Raising a lower bound with T1 and T2 operators, a few at a time: one C–H σ bond and one C–S π bond of the singlet [CH]SCl

The singlet CHClS (SMILES [CH]SCl). Bond lengths in Å: C–S 1.54; C–H 1.07. We keep 4 electrons in 4 localized RHF/6-31G orbitals, and freeze the other 36. Filled in the mean field: 1 = σ(C–H), 2 = π(C–S). Empty: 3 = π*(C–S), 4 = σ*(C–H).

Let a_p and b_p remove an up and a down electron from orbital p, and E_pq = a_p†a_q + b_p†b_q. Then H = Σ h_pq E_pq + ½ Σ (pq|rs) (E_pq E_rs − δ_qr E_ps) is defined by these rounded integrals, with h_pq = h_qp and (pq|rs) = (qp|rs) = (rs|pq). Any others are set to zero. That can drop small repulsion integrals, apart from their mean field, which we add to h. With that and the rounding, this H is only a model of the active space. Energies are in millihartree.
h11 = −2082, h22 = −1524, h33 = −1464, h44 = −1126, h14 = −111, h23 = −161
(11|11) = 696, (11|22) = 294, (11|33) = 458, (11|44) = 647, (22|22) = 432, (22|33) = 380, (22|44) = 282, (33|33) = 509, (33|44) = 436, (44|44) = 658
(12|12) = 9, (13|13) = 42, (14|14) = 156, (23|23) = 95, (24|24) = 5, (34|34) = 26
(11|14) = 15, (11|23) = 110, (22|14) = 51, (22|23) = −39, (33|14) = 104, (33|23) = 84, (44|14) = −24, (44|23) = 103
(12|13) = 19, (12|24) = 6, (12|34) = 13, (13|24) = 12, (13|34) = 29, (14|23) = 33, (24|34) = 11

E₀ is the lowest energy of this finite-basis H for N↑ = 2 up and N↓ = 2 down electrons. Write u_p = a_p†a_p and d_p = b_p†b_p for the occupations. ⟨H⟩ is linear in the moments, the expectation values of normal-ordered products, which make up the reduced density matrices (RDMs). As H is real, we can take the state to be real, so that a product and its adjoint have the same moment. We also average every state over exchanging up and down, so that ⟨d1⟩ = ⟨u1⟩ and so on. Minimizing ⟨H⟩ over all values of the moments that meet a chosen set of necessary conditions is a semidefinite program, and gives a lower bound (the variational 2-RDM method, or bootstrap).

The N-representability conditions that we impose are:
- Sum rules: ⟨(N↑ − 2)X⟩ = ⟨(N↓ − 2)X⟩ = 0, where X is 1, a_p†a_q or b_p†b_q.
- The square O†O has ⟨O†O⟩ ≥ 0 for every real combination O of the operators in a chosen basis, so that their moment matrix ⟨A†B⟩ is positive semidefinite. It has a block for each way of changing N↑ and N↓, up to exchanging them: a†a (with b†b and 1), a†b, aa, ba, a†a†, a†b†, a and a†. Complete blocks give the P (pair), Q (hole pair) and G (particle–hole) conditions.

For a cubic operator O, the three-body terms cancel in the anticommutator {O†, O} = O†O + OO†, which we take as its square. So ⟨{O†, O}⟩ ≥ 0 is one more condition on the same moments (Erdahl). Cubic operators in the basis get blocks of their own, with entries ⟨{A†, B}⟩. The blocks are a†aa (with b†ba) and b†aa, which if complete give the T2 condition, and aaa and baa, which give T1. As in the T2′ condition, block a†aa can also take linear operators L′ and L″, through ⟨(O + L′)†(O + L′) + (O + L″)(O + L″)†⟩ ≥ 0.

This H is small enough to diagonalize, so we do that first. To make a trial state, we take the main kets of the exact lowest state, and optimize and round their amplitudes. This trial state, which we don't normalize, gives an upper bound. In its kets, pq creates the singlet pair a_p†b_q† + a_q†b_p†, and pp creates a_p†b_p†.
ψ = 1000|11 22⟩ − 130|11 33⟩ − 84|22 44⟩ + 40|11 23⟩ − 30|22 33⟩ + 16|12 34⟩ + 12|33 44⟩ − 9|14 23⟩ + 7|14 33⟩ − 5|14 22⟩ − 4|23 44⟩
Its energy is U ≈ −4954.996, and its correlation energy, counted from its first ket, is 29. The orbitals hold 1.98, 1.96, 0.04 and 0.02 electrons. By the gap we mean U minus the lower bound, and by a gain or loss a rise or fall of the lower bound. We also use E₀ to judge our progress and decide when to stop.

We start with every linear and quadratic operator in the basis. The bound is then −4956.476.

At each step we look for single operators or small groups that would rule out the current minimizer, and shortlist them, mainly by cheap estimates that use ψ. We try each candidate by solving again, and keep the one that raises the bound most per operator. Those that we show or work through are picked afterwards: the winner, and a sample that favours large gains and violations. Choices are made before rounding, and ties or very near ties are broken arbitrarily. Gains, losses and computed bounds follow from the rounded gaps, so a very small gain or loss shows as zero. Moments, matrix entries, weights and other diagnostics are each rounded from unrounded values, so they can disagree in the last digits, or show as zero when small. Numbers are computed in floating point unless they are called proved. Proved bounds are rounded outwards, and the windows between them come from the printed numbers, as do percentages. By the minimizer we mean the optimal moments, taken near their analytic centre if they aren't unique.

The dual solution is a certificate: it writes ⟨H⟩ as the bound plus nonnegative terms, such as weighted squares. A term's slack is its value in ψ, so the slacks add up to the gap and show where the bound, or ψ, falls short. In a tight certificate, an operator's square can therefore have a large weight only if the operator nearly annihilates ψ. A certificate's split into squares isn't unique, so squares that we quote in different places can come from different splits.

Step 1. The gap is 1.480. We try 22 candidates, and show 11.
Terms with most slack, taking at most one from each block: the square of a3†a4 + b3†b4 − 0.95 a1†a2 − 0.95 b1†b2 + … with weight 36 has 0.47; the square of a2†b2† − 0.34 a2†b3† − 0.34 a3†b2† − 0.23 a1†b1† + … with weight 303 has 0.11.
(a) The minimizer has ⟨u3d4⟩ = 0.0022 (0.0011 in ψ) and ⟨u3d3⟩ = 0.0190 (0.0175 in ψ). For A = b3†a4a1, B = b3†a3a2 and C = b1†a4a3,
⟨{A†, A}⟩ = ⟨u3⟩ + ⟨u1u4⟩ − ⟨u1d3⟩ − ⟨u3d4⟩ = 0.0003
⟨{A†, B}⟩ = ⟨a1†a4†a3a2⟩ = −0.0001, ⟨{B†, B}⟩ = ⟨u3⟩ + ⟨u2u3⟩ − ⟨u2d3⟩ − ⟨u3d3⟩ = 0.0000
⟨{A†, C}⟩ = −⟨a1†b1†b3a3⟩ = 0.031, ⟨{B†, C}⟩ = ⟨a1†b2†b4a3⟩ = −0.022, ⟨{C†, C}⟩ = ⟨u1⟩ − ⟨u1d3⟩ − ⟨u1d4⟩ + ⟨u3u4⟩ = 0.97
So O = A − 0.8B − 0.05C has ⟨{O†, O}⟩ = −0.0020, against 0.00020 in ψ.
Adding b1†a4a3, b3†a4a1 and b3†a3a2 gains 0.740, though none of them helps alone.
(b) The minimizer has ⟨u3⟩ = 0.0211 (0.0200 in ψ). For A = b3a3a2, B = b3a4a1 and C = b1a2a1,
⟨{A†, A}⟩ = 1 − ⟨u2⟩ − 2⟨u3⟩ + ⟨u2u3⟩ + ⟨u2d3⟩ + ⟨u3d3⟩ = 0.0003
⟨{A†, B}⟩ = ⟨a1†a4†a3a2⟩ = −0.0001, ⟨{B†, B}⟩ = 1 − ⟨u1⟩ − ⟨u3⟩ − ⟨u4⟩ + ⟨u1u4⟩ + ⟨u1d3⟩ + ⟨u3d4⟩ = 0.0000
⟨{A†, C}⟩ = −⟨a1†b1†b3a3⟩ = 0.031, ⟨{B†, C}⟩ = ⟨a1†b2†b4a3⟩ = −0.022, ⟨{C†, C}⟩ = 1 − 2⟨u1⟩ − ⟨u2⟩ + ⟨u1u2⟩ + ⟨u1d1⟩ + ⟨u1d2⟩ = 0.97
So O = A − 0.8B − 0.05C has ⟨{O†, O}⟩ = −0.0020, against 0.00020 in ψ.
Adding b1a2a1, b3a4a1 and b3a3a2 gains 0.740, though none of them helps alone.
Gains from other candidates: a4†a3a1, b1†b2a1 and b4†b3a1 → 0.266; b1†a4a1, b1†a3a2 and b2†a3a1 → 0.317; b1†a4a1 and b2†a3a1 → 0.187; b1†a3a2 and b3†a2a1 → 0.411; b3†a3a2 and b4†a3a1 → 0.133; b1a2a1 and b3a3a2 → 0.373; b1a4a1 and b3a4a3 → 0.411; b3a4a1 and b4a4a2 → 0.133; b1a3a2 and b2a4a2 → 0.187.
We keep b1†a4a3, b3†a4a1 and b3†a3a2. To see why b3†a4a1 and b1†a4a3 go together, note that (b3†a4a1)†|22 33⟩ = −(b1†a4a3)†|11 22⟩. These kets have amplitudes −30 and 1000 in ψ, so they cancel in the adjoint of b3†a4a1 − 0.03 b1†a4a3. Its square averages to 0.0000015 in ψ, against 0.00087 for b3†a4a1 alone. The new certificate has b1†a4a3 in the square of b3†a4a1 − 0.71 b3†a3a2 − 0.05 b1†a4a3, with weight 611, and its cross terms with b1†a4a3 supply 58 of the coefficient 84 of ⟨a1†b1†b3a3⟩ in ⟨H⟩.

In tables, O combines the new operators, and perhaps some already in the basis, so that its square has a negative average at the minimizer.

Step 2. The gap is 0.740. We try 22 candidates, and show 8.
Slack in each block or other part of the certificate, leaving out any that rounds to zero: a†a 0.37, a†b 0.10, aa 0.05, ba 0.04, a†a† 0.05, a†b† 0.04, b†aa 0.09.
Terms with most slack: the square of a3†a4 + b3†b4 − 0.81 a1†a2 − 0.81 b1†b2 + … with weight 14 has 0.15; the square of b3†a4a1 − 0.71 b3†a3a2 − 0.05 b1†a4a3 with weight 611 has 0.09; the square of a3†b3 − 0.72 a1†b1 + 0.51 a2†b3 − 0.48 a1†b4 + … with weight 76 has 0.09.
The minimizer has ⟨a1†b2†b1a3⟩ = −0.0009 (−0.0002 in ψ; coefficient 76 in ⟨H⟩) and ⟨u3d3⟩ = 0.0187 (0.0175 in ψ). For A = b1†a3a1, B = b3†a3a2 and C = b1†a4a2,
⟨{A†, A}⟩ = ⟨u1⟩ + ⟨u1u3⟩ − ⟨u1d1⟩ − ⟨u1d3⟩ = 0.0011
⟨{A†, B}⟩ = −⟨a1†b2†b1a3⟩ = 0.0009, ⟨{B†, B}⟩ = ⟨u3⟩ + ⟨u2u3⟩ − ⟨u2d3⟩ − ⟨u3d3⟩ = 0.0005
⟨{A†, C}⟩ = ⟨a1†a3†a4a2⟩ = −0.0056, ⟨{B†, C}⟩ = −⟨a1†b3†b4a3⟩ = 0.0013, ⟨{C†, C}⟩ = ⟨u1⟩ − ⟨u1d2⟩ − ⟨u1d4⟩ + ⟨u2u4⟩ = 0.024
So O = A − 0.8B + 0.3C has ⟨{O†, O}⟩ = −0.0018, against 0.00023 in ψ.
Adding b1†a3a1 and b1†a4a2 gains 0.093, and separately they gain 0.039 and 0.006.
Other candidates:
add | O | ⟨{O†, O}⟩ | in ψ | gain
b1†a2a1 | b1†a2a1 − 0.4 b3†a4a1 | −0.00024 | 0.00016 | 0.019
b1†a3a1 | b3†a3a2 − 0.6 b1†a3a1 + 0.6 b3†a4a1 | −0.00067 | 0.00060 | 0.039
b1†a4a2, b4†a3a1, b4†a4a2 | b4†a4a2 + 0.2 b4†a3a1 + 0.1 b1†a4a2 | −0.00080 | 0.000066 | 0.350
b4†a3a1 | b3†a3a2 − 0.2 b4†a3a1 | −0.00036 | 0.00016 | 0.159
b4†a3a1, b4†a4a2 | b4†a4a2 − 0.9 b3†a3a2 + 0.4 b4†a3a1 | −0.0017 | 0.00069 | 0.272
b1a3a1, b3a4a1, b1a4a2 | b1a4a2 + 0.8 b3a4a1 + 0.3 b1a3a1 | −0.0018 | 0.00023 | 0.082
b3a4a1, b4a4a2 | b3a4a1 + 0.2 b4a4a2 | −0.00036 | 0.00016 | 0.121
We keep b4†a3a1, which takes two electrons from σ(C–H) and π*(C–S) and puts one into σ*(C–H). The new certificate has b4†a3a1 in the square of b3†a3a2 − 0.1 b4†a3a1 + 0.08 b3†a4a1 + …, with weight 644, and its cross terms with b4†a3a1 supply 11 of the coefficient 52 of ⟨a3†b3†b4a4⟩ in ⟨H⟩.

Step 3. The gap is 0.581. We try 22 candidates, and show 7.
The minimizer has ⟨a1†b2†b1a3⟩ = −0.0010 (−0.0002 in ψ; coefficient 76 in ⟨H⟩) and ⟨u2u4⟩ = 0.0067 (0.0075 in ψ). For A = b1a4a2, B = b3a4a1 and C = b1a3a1,
⟨{A†, A}⟩ = 1 − ⟨u1⟩ − ⟨u2⟩ − ⟨u4⟩ + ⟨u1d2⟩ + ⟨u1d4⟩ + ⟨u2u4⟩ = 0.0015
⟨{A†, B}⟩ = ⟨a1†b2†b1a3⟩ = −0.0010, ⟨{B†, B}⟩ = 1 − ⟨u1⟩ − ⟨u3⟩ − ⟨u4⟩ + ⟨u1u4⟩ + ⟨u1d3⟩ + ⟨u3d4⟩ = 0.0005
⟨{A†, C}⟩ = ⟨a1†a3†a4a2⟩ = −0.0061, ⟨{B†, C}⟩ = ⟨a1†b3†b4a3⟩ = −0.0011, ⟨{C†, C}⟩ = 1 − 2⟨u1⟩ − ⟨u3⟩ + ⟨u1u3⟩ + ⟨u1d1⟩ + ⟨u1d3⟩ = 0.024
So O = A + 0.8B + 0.3C has ⟨{O†, O}⟩ = −0.0018, against 0.00023 in ψ.
Adding b1a3a1, b3a4a1 and b1a4a2 gains 0.088, though none of them helps alone.
Other candidates:
add | O | ⟨{O†, O}⟩ | in ψ | gain
b1†a3a1, b1†a4a2 | b1†a3a1 − 0.8 b3†a3a2 + 0.3 b1†a4a2 | −0.0019 | 0.00023 | 0.143
b3†a2a1, b3†a3a1, b3†a4a2 | b3†a3a1 + 0.3 b3†a4a2 − 0.04 b3†a2a1 | −0.0011 | 0.00023 | 0.149
b4†a4a2 | b4†a4a2 + 0.2 b4†a3a1 | −0.00054 | 0.00029 | 0.113
b4†a4a3 | b3†a4a1 − 0.6 b4†a4a3 − 0.03 b1†a4a3 | −0.00039 | 0.000067 | 0.044
b1a3a1, b2a3a2 | b2a3a2 − 0.2 b1a3a1 | −0.00061 | 0.00035 | 0.058
b1a4a1, b3a4a3 | b1a4a1 + 0.03 b3a4a3 | −0.00051 | <0.000001 | 0.074
We keep b4†a4a2, which takes two electrons from π(C–S) and σ*(C–H) and puts one into σ*(C–H). The new certificate has b4†a4a2 in the square of b4†a4a2 − 0.62 b3†a3a2 + 0.48 b3†a4a1 + 0.27 b4†a3a1 + …, with weight 110.

Step 4. The gap is 0.468. We try 22 candidates, and show 10.
(a) The minimizer has ⟨a2†a3⟩ = 0.0357 (0.0340 in ψ; coefficient −644 in ⟨H⟩) and ⟨u3⟩ = 0.0209 (0.0200 in ψ). For A = b1a4a3, B = b3a4a1 and C = b2a4a1,
⟨{A†, A}⟩ = 1 − ⟨u1⟩ − ⟨u3⟩ − ⟨u4⟩ + ⟨u1d3⟩ + ⟨u1d4⟩ + ⟨u3u4⟩ = 0.0002
⟨{A†, B}⟩ = ⟨a1†b3†b1a3⟩ = −0.0007, ⟨{B†, B}⟩ = 1 − ⟨u1⟩ − ⟨u3⟩ − ⟨u4⟩ + ⟨u1u4⟩ + ⟨u1d3⟩ + ⟨u3d4⟩ = 0.0006
⟨{A†, C}⟩ = ⟨a1†b2†b1a3⟩ = −0.0008, ⟨{B†, C}⟩ = −⟨a2†a3⟩ + ⟨d1a2†a3⟩ + ⟨d4a2†a3⟩ = −0.0003, ⟨{C†, C}⟩ = 1 − ⟨u1⟩ − ⟨u2⟩ − ⟨u4⟩ + ⟨u1u4⟩ + ⟨u1d2⟩ + ⟨u2d4⟩ = 0.0010
So O = A + 0.7B + 0.6C has ⟨{O†, O}⟩ = −0.0013, against 0.00004 in ψ.
Adding b2a4a1, b3a4a1 and b1a4a3 gains 0.078, though none of them helps alone.
(b) The minimizer has ⟨a2†a3⟩ = 0.0357 (0.0340 in ψ; coefficient −644 in ⟨H⟩) and ⟨u3⟩ = 0.0209 (0.0200 in ψ). For A = b1a4a3, B = b3a4a1 and C = b1a4a2,
⟨{A†, A}⟩ = 1 − ⟨u1⟩ − ⟨u3⟩ − ⟨u4⟩ + ⟨u1d3⟩ + ⟨u1d4⟩ + ⟨u3u4⟩ = 0.0002
⟨{A†, B}⟩ = ⟨a1†b3†b1a3⟩ = −0.00069, ⟨{B†, B}⟩ = 1 − ⟨u1⟩ − ⟨u3⟩ − ⟨u4⟩ + ⟨u1u4⟩ + ⟨u1d3⟩ + ⟨u3d4⟩ = 0.0006
⟨{A†, C}⟩ = −⟨a2†a3⟩ + ⟨d1a2†a3⟩ + ⟨u4a2†a3⟩ = −0.0005, ⟨{B†, C}⟩ = ⟨a1†b2†b1a3⟩ = −0.0008, ⟨{C†, C}⟩ = 1 − ⟨u1⟩ − ⟨u2⟩ − ⟨u4⟩ + ⟨u1d2⟩ + ⟨u1d4⟩ + ⟨u2u4⟩ = 0.0018
So O = A + 0.9B + 0.5C has ⟨{O†, O}⟩ = −0.0013, against 0.00010 in ψ.
Adding b3a4a1, b1a4a2 and b1a4a3 gains 0.052, though none of them helps alone.
(c) The minimizer has ⟨a1†b3†b1a3⟩ = −0.0007 (−0.0003 in ψ; coefficient 84 in ⟨H⟩) and ⟨u3d3⟩ = 0.0184 (0.0175 in ψ). For A = b1†a2a1 and B = b3†a3a2,
⟨{A†, A}⟩ = ⟨u1⟩ + ⟨u1u2⟩ − ⟨u1d1⟩ − ⟨u1d2⟩ = 0.00018
⟨{A†, B}⟩ = ⟨a1†b3†b1a3⟩ = −0.00069, ⟨{B†, B}⟩ = ⟨u3⟩ + ⟨u2u3⟩ − ⟨u2d3⟩ − ⟨u3d3⟩ = 0.0006
So O = A + 0.7B has ⟨{O†, O}⟩ = −0.00049, against 0.000081 in ψ.
Adding b1†a2a1 gains 0.105.
Gains from other candidates: b1†a2a1, b1†a3a1 and b2†a3a2 → 0.253; b1†a2a1, b2†a3a2 and b4†a4a3 → 0.272; b1†a3a1 → 0.086; b1†a4a2 → 0.078; b4†a2a1 → 0.056; b4†a4a3 → 0.043; b1a4a1 and b2a4a3 → 0.020.
We keep b1†a2a1, which takes two electrons from σ(C–H) and π(C–S) and puts one into σ(C–H). The new certificate has b1†a2a1 in the square of b4†a4a2 − 0.99 b1†a2a1 + 0.43 b3†a4a1 + 0.15 b4†a3a1 + …, with weight 236, and its cross terms with b1†a2a1 supply 69 of the coefficient 132 of ⟨a1†b3†b2a4⟩ in ⟨H⟩.

Step 5. The gap is 0.363. We try 23 candidates, and show 10.
Slack by part: a†a 0.204, a†b 0.040, aa 0.013, ba 0.023, a†a† 0.013, a†b† 0.036, b†aa 0.034.
Terms with most slack: the square of a1†a4 + b1†b4 − 0.48 a2†a3 − 0.57 + … with weight 260 has 0.14; the square of b3†a3a2 + 0.52 b1†a2a1 − 0.51 b4†a4a2 − 0.39 b3†a4a1 + … with weight 355 has 0.030; the square of a1†b4 − 0.55 a2†b3 + 0.41 a1†b1 + 0.25 a4†b4 + … with weight 90 has 0.028.
(a) The minimizer has ⟨u1a2†a3⟩ = 0.0349 (0.0338 in ψ; coefficient 364 in ⟨H⟩) and ⟨a1†b2†b1a3⟩ = −0.0009 (−0.0002 in ψ; coefficient 76 in ⟨H⟩). For A = b1†a2a1, B = b3†a3a2 and C = b1†a3a1,
⟨{A†, A}⟩ = ⟨u1⟩ + ⟨u1u2⟩ − ⟨u1d1⟩ − ⟨u1d2⟩ = 0.0003
⟨{A†, B}⟩ = ⟨a1†b3†b1a3⟩ = −0.00029, ⟨{B†, B}⟩ = ⟨u3⟩ + ⟨u2u3⟩ − ⟨u2d3⟩ − ⟨u3d3⟩ = 0.0007
⟨{A†, C}⟩ = ⟨u1a2†a3⟩ − ⟨d1a2†a3⟩ = 0.00063, ⟨{B†, C}⟩ = −⟨a1†b2†b1a3⟩ = 0.00091, ⟨{C†, C}⟩ = ⟨u1⟩ + ⟨u1u3⟩ − ⟨u1d1⟩ − ⟨u1d3⟩ = 0.0017
So O = A + 0.8B − 0.7C has ⟨{O†, O}⟩ = −0.00078, against 0.00026 in ψ.
Adding b1†a3a1 gains 0.087.
(b) For A = b1a4a1 and B = b3a4a3,
⟨{A†, A}⟩ = 1 − 2⟨u1⟩ − ⟨u4⟩ + ⟨u1u4⟩ + ⟨u1d1⟩ + ⟨u1d4⟩ = 0.00069
⟨{A†, B}⟩ = ⟨a1†b1†b3a3⟩ = −0.0299, ⟨{B†, B}⟩ = 1 − 2⟨u3⟩ − ⟨u4⟩ + ⟨u3u4⟩ + ⟨u3d3⟩ + ⟨u3d4⟩ = 0.97
So O = A + 0.03B has ⟨{O†, O}⟩ = −0.00023, against less than 0.000001 in ψ.
Adding b1a4a1 and b3a4a3 gains 0.034, though neither helps alone.
Gains from other candidates: b1†a3a1, b1†a4a2 and b2†a3a2 → 0.158; b1†a4a1, b3†a4a3 and b4†a4a1 → 0.036; b2†a4a1 → 0.049; b2†a3a2 → 0.056; b4†a4a3 → 0.061; b3a2a1, b1a3a2 and b4a3a2 → 0.036; b1a3a1, b3a4a1 and b1a4a2 → 0.031; b2a4a1 and b1a4a3 → 0.020.
We keep b1†a3a1, which takes two electrons from σ(C–H) and π*(C–S) and puts one into σ(C–H). The new certificate has b1†a3a1 in the square of b4†a4a2 − 0.59 b1†a3a1 + 0.42 b3†a4a1 + 0.39 b1†a2a1 + …, with weight 250, and its cross terms with b1†a3a1 supply 116 of the coefficient 440 of ⟨d1a2†a3⟩ in ⟨H⟩.

Step 6. The gap is 0.276. We try 22 candidates, and show 8.
(a) The minimizer has ⟨u3d4⟩ = 0.00135 (0.00106 in ψ). For A = b4†a4a3, B = b4†a4a2 and C = b4†a3a1,
⟨{A†, A}⟩ = ⟨u4⟩ + ⟨u3u4⟩ − ⟨u3d4⟩ − ⟨u4d4⟩ = 0.00015
⟨{A†, B}⟩ = ⟨u4a2†a3⟩ − ⟨d4a2†a3⟩ = 0.00012, ⟨{B†, B}⟩ = ⟨u4⟩ + ⟨u2u4⟩ − ⟨u2d4⟩ − ⟨u4d4⟩ = 0.0015
⟨{A†, C}⟩ = −⟨u3a1†a4⟩ + ⟨d4a1†a4⟩ = 0.0022, ⟨{B†, C}⟩ = ⟨a1†a3†a4a2⟩ = −0.0054, ⟨{C†, C}⟩ = ⟨u4⟩ + ⟨u1u3⟩ − ⟨u1d4⟩ − ⟨u3d4⟩ = 0.025
So O = A − 0.7B − 0.2C has ⟨{O†, O}⟩ = −0.00068, against 0.000050 in ψ.
Adding b4†a4a3 gains 0.107.
(b) The minimizer has ⟨d2a2†a3⟩ = 0.0405 (0.0393 in ψ; coefficient −156 in ⟨H⟩) and ⟨a1†b2†b1a3⟩ = −0.00048 (−0.00019 in ψ; coefficient 76 in ⟨H⟩). For A = b1†a2a1, B = b2†a3a2 and C = b3†a3a2,
⟨{A†, A}⟩ = ⟨u1⟩ + ⟨u1u2⟩ − ⟨u1d1⟩ − ⟨u1d2⟩ = 0.00023
⟨{A†, B}⟩ = ⟨a1†b2†b1a3⟩ = −0.00048, ⟨{B†, B}⟩ = ⟨u2⟩ + ⟨u2u3⟩ − ⟨u2d2⟩ − ⟨u2d3⟩ = 0.0007
⟨{A†, C}⟩ = ⟨a1†b3†b1a3⟩ = −0.00024, ⟨{B†, C}⟩ = ⟨a2†a3⟩ − ⟨d2a2†a3⟩ − ⟨d3a2†a3⟩ = −0.00031, ⟨{C†, C}⟩ = ⟨u3⟩ + ⟨u2u3⟩ − ⟨u2d3⟩ − ⟨u3d3⟩ = 0.0006
So O = A + 0.7B + 0.6C has ⟨{O†, O}⟩ = −0.00043, against 0.000055 in ψ.
Adding b2†a3a2 gains 0.061.
(c) For A = b1a4a1 and B = b3a4a3,
⟨{A†, A}⟩ = 1 − 2⟨u1⟩ − ⟨u4⟩ + ⟨u1u4⟩ + ⟨u1d1⟩ + ⟨u1d4⟩ = 0.00075
⟨{A†, B}⟩ = ⟨a1†b1†b3a3⟩ = −0.0297, ⟨{B†, B}⟩ = 1 − 2⟨u3⟩ − ⟨u4⟩ + ⟨u3u4⟩ + ⟨u3d3⟩ + ⟨u3d4⟩ = 0.97
So O = A + 0.03B has ⟨{O†, O}⟩ = −0.00016, against less than 0.000001 in ψ.
Adding b1a4a1 and b3a4a3 gains 0.040, though neither helps alone.
Gains from other candidates: b1†a4a2 → 0.039; b4a2a1, b4a3a1 and b4a4a2 → 0.067; b4a2a1 and b1a4a2 → 0.004; b2a3a1, b3a3a1 and b4a3a2 → 0.014; b3a3a1, b1a3a2 and b4a3a2 → 0.061.
We keep b4†a4a3, which takes two electrons from π*(C–S) and σ*(C–H) and puts one into σ*(C–H).

Step 7. The gap is 0.169. We try 19 candidates, and show 7.
Slack by part: a†a 0.058, a†b 0.030, ba 0.009, a†b† 0.035, b†aa 0.037.
(a) The minimizer has ⟨u3d3⟩ = 0.0179 (0.0175 in ψ). For A = b3†a3a2, B = b1†a3a1, C = b4†a3a1 and D = b4†a2a1,
⟨{A†, A}⟩ = ⟨u3⟩ + ⟨u2u3⟩ − ⟨u2d3⟩ − ⟨u3d3⟩ = 0.000503
⟨{A†, B}⟩ = −⟨a1†b2†b1a3⟩ = 0.000378, ⟨{B†, B}⟩ = ⟨u1⟩ + ⟨u1u3⟩ − ⟨u1d1⟩ − ⟨u1d3⟩ = 0.00150
⟨{A†, C}⟩ = −⟨a1†b3†b4a2⟩ = 0.00342, ⟨{B†, C}⟩ = ⟨a1†a4⟩ − ⟨d1a1†a4⟩ − ⟨d3a1†a4⟩ = 0.00246, ⟨{C†, C}⟩ = ⟨u4⟩ + ⟨u1u3⟩ − ⟨u1d4⟩ − ⟨u3d4⟩ = 0.0251
⟨{A†, D}⟩ = ⟨a1†b3†b4a3⟩ = −0.0008, ⟨{B†, D}⟩ = −⟨a1†b2†b3a4⟩ = 0.0260, ⟨{C†, D}⟩ = ⟨u1a2†a3⟩ − ⟨d4a2†a3⟩ = 0.035, ⟨{D†, D}⟩ = ⟨u4⟩ + ⟨u1u2⟩ − ⟨u1d4⟩ − ⟨u2d4⟩ = 0.97
So O = A − 0.2B − 0.13C + 0.01D has ⟨{O†, O}⟩ = −0.000039, against 0.000051 in ψ.
Adding b4†a2a1 gains 0.035.
(b) The minimizer has ⟨u3d3⟩ = 0.0179 (0.0175 in ψ) and ⟨u1d3⟩ = 0.01863 (0.01833 in ψ). For A = b1†a3a1, B = b3†a3a2 and C = b1†a4a2,
⟨{A†, A}⟩ = ⟨u1⟩ + ⟨u1u3⟩ − ⟨u1d1⟩ − ⟨u1d3⟩ = 0.00150
⟨{A†, B}⟩ = −⟨a1†b2†b1a3⟩ = 0.00038, ⟨{B†, B}⟩ = ⟨u3⟩ + ⟨u2u3⟩ − ⟨u2d3⟩ − ⟨u3d3⟩ = 0.00050
⟨{A†, C}⟩ = ⟨a1†a3†a4a2⟩ = −0.00527, ⟨{B†, C}⟩ = −⟨a1†b3†b4a3⟩ = 0.00081, ⟨{C†, C}⟩ = ⟨u1⟩ − ⟨u1d2⟩ − ⟨u1d4⟩ + ⟨u2u4⟩ = 0.0250
So O = A − 0.9B + 0.24C has ⟨{O†, O}⟩ = −0.00022, against 0.00010 in ψ.
Adding b1†a4a2 gains 0.031.
Gains from other candidates: b1†a4a1, b2†a2a1 and b2†a3a1 → 0.001; b2†a4a1 → 0.004; b2†a3a2 → 0.012; b1a4a1 and b3a4a3 → 0.018; b1a3a2, b2a4a2 and b2a4a3 → 0.001.
We keep b4†a2a1, which takes two electrons from σ(C–H) and π(C–S) and puts one into σ*(C–H).

Step 8. The gap is 0.134. We try 12 candidates, and show 6.
Terms with most slack: the square of a2†a3 + b2†b3 + 0.54 a1†a4 + 0.54 b1†b4 + … with weight 157 has 0.052; the square of a1†b4 + 0.15 a1†b1 − 0.08 a4†b1 − 0.07 a3†b3 + … with weight 734 has 0.026.
add | O | ⟨{O†, O}⟩ | in ψ | gain
b1†a4a2 | b1†a3a1 − b3†a3a2 − 0.6 b1†a2a1 + 0.16 b1†a4a2 − 0.01 b4†a2a1 | −0.000081 | 0.0000091 | 0.018
b2†a2a1, b3†a2a1, b4†a4a1 | b2†a2a1 − 0.5 b4†a4a1 + 0.04 b3†a2a1 | −0.00018 | 0.000013 | 0.009
b2†a4a1 | b4†a4a2 − 0.4 b2†a4a1 + 0.2 b4†a3a1 − 0.01 b1†a4a3 − 0.01 b4†a2a1 | −0.000074 | 0.000029 | 0.015
b2†a3a2 | b4†a4a3 + 0.5 b2†a3a2 − 0.06 b4†a3a1 | −0.000039 | 0.0000031 | 0.003
b2a3a1, b2a4a3, b3a4a3 | b2a4a3 − 0.2 b2a3a1 + 0.045 b3a4a3 | −0.000067 | 0.00013 | 0.005
b1a4a1, b3a4a3 | b1a4a1 + 0.03 b3a4a3 | −0.000047 | 0.0000002 | 0.010
We keep b1†a4a2, which takes two electrons from π(C–S) and σ*(C–H) and puts one into σ(C–H). The new certificate has b1†a4a2 in the square of b4†a4a3 + 0.81 b4†a4a2 − 0.75 b1†a2a1 + 0.17 b1†a4a2 + …, with weight 325, and its cross terms with b1†a4a2 supply 83 of the coefficient 180 of ⟨u2a1†a4⟩ in ⟨H⟩.

Step 9. The gap is 0.116. We try 11 candidates, and show 6.
(a) The minimizer has ⟨u1d3⟩ = 0.01862 (0.01833 in ψ). For A = b2†a4a1, B = b1†a3a1, C = b1†a2a1 and D = b4†a2a1,
⟨{A†, A}⟩ = ⟨u2⟩ + ⟨u1u4⟩ − ⟨u1d2⟩ − ⟨u2d4⟩ = 0.000876
⟨{A†, B}⟩ = −⟨a1†b4†b3a2⟩ = 0.000784, ⟨{B†, B}⟩ = ⟨u1⟩ + ⟨u1u3⟩ − ⟨u1d1⟩ − ⟨u1d3⟩ = 0.001371
⟨{A†, C}⟩ = −⟨a1†b4†b2a2⟩ = 0.000307, ⟨{B†, C}⟩ = ⟨u1a2†a3⟩ − ⟨d1a2†a3⟩ = 0.000207, ⟨{C†, C}⟩ = ⟨u1⟩ + ⟨u1u2⟩ − ⟨u1d1⟩ − ⟨u1d2⟩ = 0.000271
⟨{A†, D}⟩ = −⟨a2†b2†b4a4⟩ = 0.0015, ⟨{B†, D}⟩ = −⟨a1†b2†b3a4⟩ = 0.0247, ⟨{C†, D}⟩ = ⟨a1†a4⟩ − ⟨d1a1†a4⟩ − ⟨d2a1†a4⟩ = 0.0050, ⟨{D†, D}⟩ = ⟨u4⟩ + ⟨u1u2⟩ − ⟨u1d4⟩ − ⟨u2d4⟩ = 0.972
So O = A − 0.9B − 0.8C + 0.025D has ⟨{O†, O}⟩ = −0.000073, against 0.000013 in ψ.
Adding b2†a4a1 gains 0.007.
(b) The minimizer has ⟨a1†b1†b3a3⟩ = −0.0298 (−0.0291 in ψ; coefficient 84 in ⟨H⟩). For A = b1a4a1 and B = b3a4a3,
⟨{A†, A}⟩ = 1 − 2⟨u1⟩ − ⟨u4⟩ + ⟨u1u4⟩ + ⟨u1d1⟩ + ⟨u1d4⟩ = 0.000879
⟨{A†, B}⟩ = ⟨a1†b1†b3a3⟩ = −0.02981, ⟨{B†, B}⟩ = 1 − 2⟨u3⟩ − ⟨u4⟩ + ⟨u3u4⟩ + ⟨u3d3⟩ + ⟨u3d4⟩ = 0.971
So O = A + 0.03B has ⟨{O†, O}⟩ = −0.000036, against 0.0000002 in ψ.
Adding b1a4a1 and b3a4a3 gains 0.009, though neither helps alone.
Gains from other candidates: b1†a4a1, b2†a2a1 and b2†a3a1 → 0.004; b2†a2a1, b3†a2a1 and b4†a4a1 → 0.005; b2†a3a2 → 0.003; b1a3a2, b2a4a2 and b2a4a3 → 0.004.
We keep b2†a4a1, which takes two electrons from σ(C–H) and σ*(C–H) and puts one into π(C–S). Since b2†a4a1 takes an electron from the nearly empty σ*(C–H), and its adjoint puts an electron into the nearly full σ(C–H), both nearly annihilate ψ, and its square averages to only 0.0009 there. The new certificate has b2†a4a1 in the square of b2†a4a1 − 0.84 b3†a3a2 + 0.33 b4†a4a3 − 0.28 b3†a4a1 + …, with weight 245, and its cross terms with b2†a4a1 supply −139 of the coefficient −644 of ⟨a2†a3⟩ in ⟨H⟩.

Step 10. The gap is 0.109. We try 12 candidates, and show 5.
Slack by part: a†a 0.054, a†b 0.025, ba 0.014, a†b† 0.009, b†aa 0.007.
(a) For A = b1†a4a1, B = b2†a2a1 and C = b2†a3a1,
⟨{A†, A}⟩ = ⟨u1⟩ + ⟨u1u4⟩ − ⟨u1d1⟩ − ⟨u1d4⟩ = 0.000517
⟨{A†, B}⟩ = −⟨a1†b2†b4a2⟩ = −0.000571, ⟨{B†, B}⟩ = ⟨u2⟩ + ⟨u1u2⟩ − ⟨u1d2⟩ − ⟨u2d2⟩ = 0.00164
⟨{A†, C}⟩ = −⟨a1†b3†b4a2⟩ = 0.00332, ⟨{B†, C}⟩ = ⟨u1a2†a3⟩ − ⟨d2a2†a3⟩ = −0.00560, ⟨{C†, C}⟩ = ⟨u2⟩ + ⟨u1u3⟩ − ⟨u1d2⟩ − ⟨u2d3⟩ = 0.0237
So O = A − 0.5B − 0.27C has ⟨{O†, O}⟩ = −0.000079, against 0.000038 in ψ.
Adding b1†a4a1, b2†a2a1 and b2†a3a1 gains 0.005, though none of them helps alone.
(b) The minimizer has ⟨u2a1†a4⟩ = −0.00506 (−0.00538 in ψ; coefficient 180 in ⟨H⟩). For A = b2†a4a2, B = b2†a2a1, C = b2†a3a1 and D = b2†a4a3,
⟨{A†, A}⟩ = ⟨u2⟩ + ⟨u2u4⟩ − ⟨u2d2⟩ − ⟨u2d4⟩ = 0.00270
⟨{A†, B}⟩ = −⟨u2a1†a4⟩ + ⟨d2a1†a4⟩ = 0.00054, ⟨{B†, B}⟩ = ⟨u2⟩ + ⟨u1u2⟩ − ⟨u1d2⟩ − ⟨u2d2⟩ = 0.00164
⟨{A†, C}⟩ = ⟨a1†a3†a4a2⟩ = −0.00505, ⟨{B†, C}⟩ = ⟨u1a2†a3⟩ − ⟨d2a2†a3⟩ = −0.00560, ⟨{C†, C}⟩ = ⟨u2⟩ + ⟨u1u3⟩ − ⟨u1d2⟩ − ⟨u2d3⟩ = 0.0237
⟨{A†, D}⟩ = −⟨d2a2†a3⟩ + ⟨u4a2†a3⟩ = −0.0392, ⟨{B†, D}⟩ = ⟨a1†a2†a4a3⟩ = 0.0088, ⟨{C†, D}⟩ = −⟨u3a1†a4⟩ + ⟨d2a1†a4⟩ = −0.0032, ⟨{D†, D}⟩ = ⟨u2⟩ − ⟨u2d3⟩ − ⟨u2d4⟩ + ⟨u3u4⟩ = 0.97
So O = A + 0.7B + 0.4C + 0.04D has ⟨{O†, O}⟩ = −0.00032, against 0.000053 in ψ.
Adding b2†a2a1, b2†a3a1, b2†a4a2 and b2†a4a3 gains 0.024.
Gains from other candidates: b2†a3a2 → 0.005; b2a2a1, b2a3a1, b2a4a2 and b2a4a3 → 0.024; b1a3a2, b2a4a2 and b2a4a3 → 0.005.
We keep b2†a2a1, b2†a3a1, b2†a4a2 and b2†a4a3. Note that (b2†a4a2)†|11 23⟩ = −(b2†a4a3)†|11 22⟩. These kets have amplitudes 40 and 1000 in ψ, so they cancel in the adjoint of b2†a4a2 + 0.04 b2†a4a3. Its square averages to 0.0012 in ψ, against 0.0028 for b2†a4a2 alone. The new certificate has b2†a4a3 in the square of b2†a4a2 + 0.28 b2†a3a1 + 0.28 b2†a2a1 + 0.04 b2†a4a3, with weight 298.

Step 11. The gap is 0.085. We try 19 candidates, and show 7.
Terms with most slack: the square of a1†a4 + b1†b4 + 0.87 a2†a3 + 0.87 b2†b3 + … with weight 109 has 0.029; the square of b4a3 + b3a4 + 0.07 b3a1 + 0.07 b1a3 + … with weight 60 has 0.015; the square of a1†b4 − 0.08 a4†b1 + 0.06 a4†b4 + 0.06 a1†b1 + … with weight 743 has 0.011.
add | O | ⟨{O†, O}⟩ | in ψ | gain
b3†a2a1 | b2†a4a2 − 0.8 b2†a2a1 + 0.26 b2†a3a1 + 0.05 b2†a4a3 − 0.04 b3†a2a1 | −0.000066 | 0.00015 | 0.001
b3†a2a1, b3†a4a2 | b2†a2a1 − 0.17 b2†a4a2 − 0.12 b3†a4a2 + 0.04 b3†a2a1 | −0.000075 | 0.000013 | 0.010
b3†a2a1, b4†a3a2 | b2†a2a1 + 0.3 b4†a3a2 + 0.04 b3†a2a1 − 0.01 b2†a4a3 | −0.000073 | 0.000014 | 0.012
b3†a3a1, b3†a4a2, b3†a4a3 | b3†a4a3 + 0.4 b3†a3a1 − 0.2 b2†a3a1 + 0.09 b3†a4a2 − 0.04 b2†a4a3 | −0.00013 | 0.000046 | 0.028
b3†a3a1, b3†a4a3 | b3†a4a3 + 0.3 b3†a3a1 − 0.14 b2†a3a1 − 0.03 b2†a4a3 | −0.00010 | 0.000027 | 0.024
b3†a4a3 | b3†a4a3 − 0.08 b2†a3a1 − 0.04 b2†a4a3 | −0.000042 | 0.000023 | 0.013
b2a2a1, b3a2a1, b2a4a2 | b3a2a1 + 0.08 b2a4a2 − 0.04 b2a2a1 | −0.000042 | 0.000023 | 0.005
We keep b3†a4a3, which takes two electrons from π*(C–S) and σ*(C–H) and puts one into π*(C–S). Note that (b3†a4a3)†|11 23⟩ = (b2†a4a3)†|11 22⟩. These kets have amplitudes 40 and 1000 in ψ, so they cancel in the adjoint of b3†a4a3 − 0.04 b2†a4a3. Its square averages to 0.00016 in ψ, against 0.0017 for b3†a4a3 alone. The new certificate has b3†a4a3 in the square of b3†a4a3 − 0.24 b2†a2a1 − 0.16 b2†a3a1 − 0.12 b2†a4a2 − 0.04 b2†a4a3, with weight 341, and its cross terms with b3†a4a3 supply 80 of the coefficient 190 of ⟨a2†b3†b2a3⟩ in ⟨H⟩.

With 16 operators added, the bound is −4955.068 and the gap is 0.072. We stop here, because little is left to gain in this way.

Gains from completing one block: a†aa → 0.067; b†aa → 0.037; aaa → 0.000; baa → 0.037.
Completing every cubic block would leave a gap of 0.005.

A cheaper search takes the candidate with the highest score per operator at each step, without trying the others. Let −v be the lowest eigenvalue that the candidate's block would have at the minimizer, and s the average in ψ of that eigenvector's square. From the same start, each score picks up to 15 operators, and stops sooner if it finds no candidate that fits. These are its picks, and the gap after each:
By the violation v: b1†a4a1 and b2†a3a1 → 1.293; b3†a3a1 and b3†a4a2 → 1.132; b1†a3a2 → 0.747; b2†a4a2 → 0.661; b4†a4a1 → 0.518; b3†a2a1 → 0.242; b3†a4a3 → 0.194; b2†a4a3 → 0.112; b4†a3a2 → 0.096; b2†a2a1 → 0.084; b4†a3a1, b4†a4a2 and b4†a4a3 → 0.075.
By the relative violation v/(v + s): b1†a3a2 and b3†a2a1 → 1.069; b2†a2a1 → 1.058; b4†a4a1 → 1.042; b3†a4a2 → 0.968; b3†a3a1 → 0.882; b1†a4a1 → 0.548; b2†a3a1 → 0.317; b2†a4a2 → 0.214; b3†a4a3 → 0.147; b2†a4a3 → 0.101; b4†a3a2 → 0.084; b1a2a1 and b3a3a2 → 0.073; b1a4a2 → 0.070.
By their product v²/(v + s): b1†a4a1 and b2†a3a1 → 1.293; b1†a4a3 and b3†a4a1 → 0.940; b3†a3a2 → 0.738; b1†a3a1 and b1†a4a2 → 0.610; b1†a2a1 → 0.508; b4†a3a1 → 0.339; b2†a3a2 → 0.307; b4†a4a2 → 0.205; b4†a4a3 → 0.136; b2†a2a1, b2†a4a2 and b2†a4a3 → 0.107.
The search above left 0.085 after 15 operators.

The sum-of-squares certificate for the conditions that we chose, rounded to rational numbers and verified in exact arithmetic, proves E₀ ≥ −4955.069. These are some of its main squares:
weight | operator | slack
1040 | a1†b4 + 0.09 a1†b1 − 0.08 a4†b1 + 0.08 a4†b4 + … | 0.020
625 | a2†b2† − 0.15 a2†b3† − 0.15 a3†b2† + 0.12 a3†b3† + … | 0.002
1137 | b3†a4a1 − 0.24 b1†a3a1 + 0.19 b4†a4a3 − 0.06 b1†a2a1 + … | 0.003
664 | b4†a4a2 − 0.17 b1†a2a1 + 0.17 b4†a3a1 + 0.11 b2†a4a1 + … | 0.001
372 | b4†a4a3 − 0.49 b1†a2a1 + 0.43 b1†a3a1 + 0.15 b1†a4a2 + … | 0.001
341 | b3†a4a3 − 0.24 b2†a2a1 − 0.16 b2†a3a1 − 0.12 b2†a4a2 + … | 0.003
Since b3†a4a1 takes an electron from the nearly empty σ*(C–H), and its adjoint puts an electron into the nearly full σ(C–H), both nearly annihilate ψ, and its square averages to only 0.0009 there.

With the trial state, we have proved −4955.069 ≤ E₀ ≤ −4954.995, a window of 0.074, or 0.26% of ψ's correlation energy. Our earlier diagonalization gave E₀ ≈ −4955.000, so the lower bound is off by 0.069 and the upper by 0.005.